Density-matrix bounds for CH₃Al as the Al–C bond stretches, (4e, 5o)

The model geometry is C3v, with these bond lengths in Å: Al–C 2.00; each C–H 1.10. Angle: H1–C–H2 107°. From there Al–C is set to r = 1.7, 2, 2.4, 2.9, 3.4, 4 and 5 Å, the pieces moving rigidly. At each point H is the Coulomb Hamiltonian of 4 electrons in the 5 natural orbitals of a ¹A′ CASSCF/def2-SVP solution, with 9 inner orbitals (7 a′, 2 a″) kept full. This finite model is defined by its integrals in double precision, and its lower bounds say nothing about the continuum.

Orbitals at 2 Å (Cs labels; main atomic weights):
1 (a′): σ(Al–C); C 2p 52%, Al 3p 17%
2 (a′): on Al; Al 3s 73%, Al 3p 23%
3 (a′), 4 (a″): Al 3p
5 (a′): σ*(Al–C); Al 3p 43%, C 2p 17%, non-valence 19%

E(r) is H's lowest singlet eigenvalue, in millihartree (mEh) from −281.394 hartree. The correlation energy will mean its depth below the restricted Hartree–Fock solution of H that is reached from Φ, the closed-shell determinant of these orbitals with most weight in that state. How do the lower bounds hold up along this path, and do MP2 or coupled cluster fall below them?

Energy bounds are rounded outwards (lower ones down, upper ones up), and MP2, CCSD and CCSD(T) energies towards E. The bounds' gaps, and the percentages that follow, come from the printed numbers, and are rounded up where marked ≤.

⟨H⟩ is linear in the one- and two-electron density matrices (the moments), so its minimum under conditions that every state obeys is a lower bound, here certified in interval arithmetic. The minimizing moments are called the optimum. With annihilators a, occupations n = a†a and their total N, ⟨B†B⟩ ≥ 0 for any linear combination B of monomials aa (D), a†a† (Q) or a†a (G). For aaa (T1) or a†aa (T2), the three-electron terms cancel in ⟨B†B + BB†⟩ ≥ 0. The moments are spin-invariant, and obey the sum rules ⟨X(N − 4)⟩ = ⟨XS_z⟩ = 0 for X = 1 or a†a.

Full CI gives the trial state Ψ (¹A′), which is numerically exact, so the gaps below are the lower bounds' own slack.
r | natural occupations | weight of Φ | correlation energy | E ≤
1.7 Å | 1.99 1.87 0.06 0.06 0.01 | 0.93 | 38.8 | −5.109
2 Å | 1.98 1.88 0.06 0.06 0.02 | 0.93 | 41.7 | −41.729
2.4 Å | 1.97 1.88 0.06 0.06 0.04 | 0.92 | 47.2 | −24.898
2.9 Å | 1.92 1.87 0.10 0.05 0.05 | 0.90 | 57.2 | 12.439
3.4 Å | 1.91 1.75 0.24 0.05 0.05 | 0.84 | 73.3 | 41.106
4 Å | 1.91 1.51 0.49 0.05 0.05 | 0.72 | 102 | 59.372
5 Å | 1.91 1.19 0.81 0.04 0.04 | 0.57 | 148 | 67.286

Lower bounds, with each gap as a share of the correlation energy:
r | DQ | DQG | DQG+T1 | DQG+T1+T2
1.7 Å | −13.12 (21%) | −5.327 (0.56%) | −5.172 (0.16%) | −5.110 (≤ 0.0026%)
2 Å | −51.52 (23%) | −42.144 (1.0%) | −41.813 (0.20%) | −41.730 (≤ 0.0024%)
2.4 Å | −39.46 (31%) | −25.917 (2.2%) | −25.037 (0.29%) | −24.900 (≤ 0.0043%)
2.9 Å | −12.9 (44%) | 10.607 (3.2%) | 12.174 (0.46%) | 12.438 (≤ 0.0018%)
3.4 Å | 5.7 (48%) | 38.97 (2.9%) | 40.468 (0.87%) | 41.104 (≤ 0.0028%)
4 Å | 15.6 (43%) | 57.25 (2.1%) | 58.386 (0.97%) | 59.370 (≤ 0.0020%)
5 Å | 22.4 (30%) | 65.13 (1.5%) | 66.009 (0.86%) | 67.285 (≤ 0.00068%)
mean seconds | 0.02 | 0.04 | 0.06 | 0.2

Next is the DQG optimum, uncertified. An eigenvalue is the least value of a condition's mean square over B with coefficients of norm 1 (– if above −10⁻⁵).
r | DQG gap | largest difference from Ψ's occupations | T1 eigenvalue | T2 eigenvalue | gap closed by T1
1.7 Å | 0.218 | 0.0009 | −0.00056 | −0.0019 | 71%
2 Å | 0.415 | 0.0022 | −0.0014 | −0.0040 | 80%
2.4 Å | 1.019 | 0.0047 | −0.0034 | −0.0077 | 86%
2.9 Å | 1.832 | 0.011 | −0.0054 | −0.0096 | 86%
3.4 Å | 2.136 | 0.014 | −0.0066 | −0.013 | 70%
4 Å | 2.122 | 0.016 | −0.0082 | −0.020 | 54%
5 Å | 2.156 | 0.024 | −0.012 | −0.034 | 41%

At 2 Å, Ψ has the leading weights |22000⟩ 0.931, |20200⟩ 0.030, |20020⟩ 0.030 (digits are occupations of that point's natural orbitals, in order). The DQG optimum violates T2, for example on orbitals 1 [σ(Al–C)], 2 [on Al] and 5 [σ*(Al–C)]. Take B₁ = a†₂↓a₂↑a₁↓ and B₂ = a†₂↓a₅↑a₁↓ (braces are anticommutators).
rounded mean of | Ψ | DQG
{B₁†, B₁} = n₁↓n₂↑(1−n₂↓) + (1−n₁↓)(1−n₂↑)n₂↓ = n₂↓ + n₁↓n₂↑ − n₁↓n₂↓ − n₂↑n₂↓ | 0.0012 | 0.0020
{B₂†, B₂} = n₁↓(1−n₂↓)n₅↑ + (1−n₁↓)n₂↓(1−n₅↑) | 0.0008 | 0.0003
{B₁†, B₂} = [n₁↓(1−n₂↓) − (1−n₁↓)n₂↓]a†₂↑a₅↑ = (n₁↓ − n₂↓)a†₂↑a₅↑ | 0.0000 | −0.0017
In the last column the cross term's size exceeds the Cauchy–Schwarz limit √(0.0020×0.0003) = 0.0008. For B = B₁ + B₂, ⟨B†B + BB†⟩ = 0.0020 + 0.0003 − 2×0.0017 = −0.0011, against 0.0020 in Ψ. Alone, this 2×2 block gives E ≥ −42.115, closing 7.0% of the gap.

That optimum also violates T1, for example on orbitals 2 [on Al] and 3, 4 [Al 3p]. Take B₁ = a₄↓a₄↑a₃↑ and B₂ = a₃↑a₂↓a₂↑.
rounded mean of | Ψ | DQG
{B₁†, B₁} = n₃↑n₄↑n₄↓ + (1−n₃↑)(1−n₄↑)(1−n₄↓) = 1 − n₃↑ − n₄↑ − n₄↓ + n₃↑n₄↑ + n₃↑n₄↓ + n₄↑n₄↓ | 0.9392 | 0.9393
{B₂†, B₂} = n₂↑n₂↓n₃↑ + (1−n₂↑)(1−n₂↓)(1−n₃↑) | 0.0305 | 0.0297
{B₁†, B₂} = [n₃↑ + (1−n₃↑)]a†₄↑a†₄↓a₂↓a₂↑ = a†₄↑a†₄↓a₂↓a₂↑ | −0.1685 | −0.1687
In the last column the cross term's size exceeds the Cauchy–Schwarz limit √(0.9393×0.0297) = 0.1670. For B = B₁ + 6B₂, ⟨B†B + BB†⟩ = 0.9393 + 36×0.0297 − 12×0.1687 = −0.0159, against 0.0152 in Ψ. Alone, this 2×2 block gives E ≥ −42.132, closing 2.9% of the gap.

At 5 Å, where the DQG gap is largest in mEh, Ψ has the leading weights |22000⟩ 0.567, |20200⟩ 0.389, |02020⟩ 0.013. The DQG optimum violates T2, for example on orbitals 1 [Al 3s], 2 [σ(Al–C)] and 3 [σ*(Al–C)]. Take B₁ = a†₁↓a₃↑a₁↑ and B₂ = a†₁↓a₂↑a₁↑.
rounded mean of | Ψ | DQG
{B₁†, B₁} = n₁↑(1−n₁↓)n₃↑ + (1−n₁↑)n₁↓(1−n₃↑) = n₁↓ − n₁↑n₁↓ + n₁↑n₃↑ − n₁↓n₃↑ | 0.000 | 0.002
{B₂†, B₂} = n₁↑(1−n₁↓)n₂↑ + (1−n₁↑)n₁↓(1−n₂↑) | 0.000 | 0.000
{B₁†, B₂} = [n₁↑(1−n₁↓) − (1−n₁↑)n₁↓]a†₃↑a₂↑ = (n₁↑ − n₁↓)a†₃↑a₂↑ | 0.000 | 0.016
In the last column B₂ has a mean square of about zero, which by Cauchy–Schwarz leaves no room for such a cross term. For B = B₁ − B₂, ⟨B†B + BB†⟩ = 0.002 + 0.000 − 2×0.016 = −0.030, against 0.000 in Ψ. Alone, this 2×2 block gives E ≥ 66.301, closing 54% of the gap.

That optimum also violates T1, for example on orbitals 1 [Al 3s], 2 [σ(Al–C)], 3 [σ*(Al–C)] and 5 [Al 3p]. Take B₁ = a₅↑a₃↓a₁↑ and B₂ = a₅↑a₂↑a₁↓.
rounded mean of | Ψ | DQG
{B₁†, B₁} = n₁↑n₃↓n₅↑ + (1−n₁↑)(1−n₃↓)(1−n₅↑) = 1 − n₁↑ − n₃↓ − n₅↑ + n₁↑n₃↓ + n₁↑n₅↑ + n₃↓n₅↑ | 0.0130 | 0.0132
{B₂†, B₂} = n₁↓n₂↑n₅↑ + (1−n₁↓)(1−n₂↑)(1−n₅↑) | 0.0090 | 0.0127
{B₁†, B₂} = [n₅↑ + (1−n₅↑)]a†₁↑a†₃↓a₂↑a₁↓ = a†₁↑a†₃↓a₂↑a₁↓ | 0.0001 | 0.0161
In the last column the cross term's size exceeds the Cauchy–Schwarz limit √(0.0132×0.0127) = 0.0129. For B = B₁ − B₂, ⟨B†B + BB†⟩ = 0.0132 + 0.0127 − 2×0.0161 = −0.0063, against 0.0218 in Ψ. Alone, this 2×2 block gives E ≥ 65.17, closing 1.9% of the gap.

MP2, CCSD (iterated from the CISD amplitudes) and CCSD(T) are floating-point values for the same H, on the restricted Hartree–Fock solution that Φ relaxes to. A value below a lower bound is marked with the first rung that shows it. Unmarked values lie above E.
r | HOMO–LUMO gap (hartree) | MP2 | CCSD | CCSD(T)
1.7 Å | 0.42 | 12.1 | −5.052 | −5.085
2 Å | 0.42 | −23.3 | −41.651 | −41.692
2.4 Å | 0.42 | −3.9 | −24.772 | −24.832
2.9 Å | 0.38 | 38.5 | 12.627 | 12.551
3.4 Å | 0.33 | 76.0 | 41.300 | 41.236
4 Å | 0.24 | 108.4 | 59.489 | 59.478
5 Å | 0.15 | 126.3 | 67.271 < DQG+T1+T2 | 67.339
CCSD is below this H's exact energy at 5 Å, by at least 67.285 − 67.271 = 0.014 mEh (0.0095% of the correlation energy).

One point's lower bound and another's upper bound enclose E(5 Å) − E(2 Å), which the trial energies put at 109.015.
conditions | at least | at most | width over that
DQG | 65.13 − (−41.729) = 106.859 | 67.286 − (−42.144) = 109.43 | 2.4%
DQG+T1 | 66.009 − (−41.729) = 107.738 | 67.286 − (−41.813) = 109.099 | 1.2%
DQG+T1+T2 | 67.285 − (−41.729) = 109.014 | 67.286 − (−41.730) = 109.016 | 0.0018%
DQ proves that 2 Å is the lowest of these points in this orbital space.